A decomino in the magnetic field B = 2

· ■ ■ ■
■ ■ ■ ■
■ ■ ■ ·

These unit squares have the origin at the picture's lower left corner. Bound the lowest eigenvalue λ₁ of the continuum (−i∇ − A)², with curl A = B and hard walls.

Bounds, including that on |A|, are rounded outwards (lower ones down, upper ones up). Percentages come from the printed bounds.

The flux is 2×10/2π = 3.18 quanta. Take A = B(0.1x − 0.6y + 0.7, 0.4x − 0.1y − 0.7).

hull corner | A/B | squared
(4, 1) | (0.5, 0.8) | 0.89
(4, 3) | (−0.7, 0.6) | 0.85
(1, 3) | (−1, −0.6) | 1.36
(0, 2) | (−0.5, −0.9) | 1.06
(0, 0) | (0.7, −0.7) | 0.98
(3, 0) | (1, 0.5) | 1.25

So |A| ≤ 1.17B, and by the triangle inequality no √λₙ moves faster than 1.17 per unit of B. If the bound so carried for level n exceeds Ritz value n − 1, Lehmann–Goerisch restores tight lower bounds below n. Each step thus spends at least one level. At B = 0, where Lehmann–Goerisch starts the chain from Liu's bound on a higher level, 2.3218 ≤ λ₁ ≤ 2.3221. Each row carries one bound to the next field, checks it against the Ritz value below it, and encloses λ₁ there.

at the old B | new B | carried bound | Ritz | λ₁
λ₂₁ ≥ 33.18 | 0.14 | (√33.18 − 0.1638)² ≥ 31.31 | λ₂₀ ≤ 30.70 | 2.324 to 2.325
λ₁₉ ≥ 30.11 | 0.2 | (√30.11 − 0.0702)² ≥ 29.34 | λ₁₈ ≤ 28.99 | 2.327 to 2.328
λ₁₈ ≥ 28.74 | 0.22 | (√28.74 − 0.0234)² ≥ 28.48 | λ₁₇ ≤ 28.07 | 2.328 to 2.329
λ₁₇ ≥ 27.88 | 0.34 | (√27.88 − 0.1404)² ≥ 26.41 | λ₁₆ ≤ 26.01 | 2.337 to 2.338
λ₁₅ ≥ 25.81 | 0.54 | (√25.81 − 0.234)² ≥ 23.48 | λ₁₄ ≤ 23.31 | 2.361 to 2.362
λ₁₄ ≥ 23.09 | 0.64 | (√23.09 − 0.117)² ≥ 21.97 | λ₁₃ ≤ 21.71 | 2.377 to 2.378
λ₁₃ ≥ 21.64 | 0.78 | (√21.64 − 0.1638)² ≥ 20.14 | λ₁₂ ≤ 19.99 | 2.403 to 2.405
λ₁₂ ≥ 19.89 | 0.84 | (√19.89 − 0.0702)² ≥ 19.26 | λ₁₁ ≤ 19.08 | 2.416 to 2.418
λ₁₁ ≥ 18.97 | 0.9 | (√18.97 − 0.0702)² ≥ 18.36 | λ₁₀ ≤ 18.15 | 2.430 to 2.432
λ₁₀ ≥ 18.11 | 1.18 | (√18.11 − 0.3276)² ≥ 15.42 | λ₉ ≤ 15.28 | 2.508 to 2.509
λ₉ ≥ 15.18 | 1.28 | (√15.18 − 0.117)² ≥ 14.28 | λ₈ ≤ 14.21 | 2.540 to 2.542
λ₈ ≥ 14.18 | 1.42 | (√14.18 − 0.1638)² ≥ 12.97 | λ₇ ≤ 12.85 | 2.590 to 2.591
λ₇ ≥ 12.83 | 1.6 | (√12.83 − 0.2106)² ≥ 11.36 | λ₆ ≤ 11.23 | 2.661 to 2.662
λ₆ ≥ 11.20 | 1.76 | (√11.20 − 0.1872)² ≥ 9.982 | λ₅ ≤ 9.863 | 2.730 to 2.732
λ₅ ≥ 9.798 | 2 | (√9.798 − 0.2808)² ≥ 8.118 | λ₄ ≤ 8.032 | 2.84592 to 2.84620

After 15 steps with 1046 quintic functions (5.6 s), 2.84592 ≤ λ₁ ≤ 2.84620, a width of 0.053% of the magnetic shift, which is about 2.84620 − 2.3218 = 0.5244. Also 4.248 ≤ λ₂ ≤ 4.250 and 6.204 ≤ λ₃ ≤ 6.206. The Landau bound λ₁ ≥ B reaches 70% of λ₁, and the diamagnetic bound, which is the field-free 2.3218, reaches 82%. Uncertified, the field-free state has the position covariance C ≈ [0.385, 0.122; 0.122, 0.290], so its shift B² det C/tr C ≈ 0.573 in the best linear gauge is 1.09 times the true one.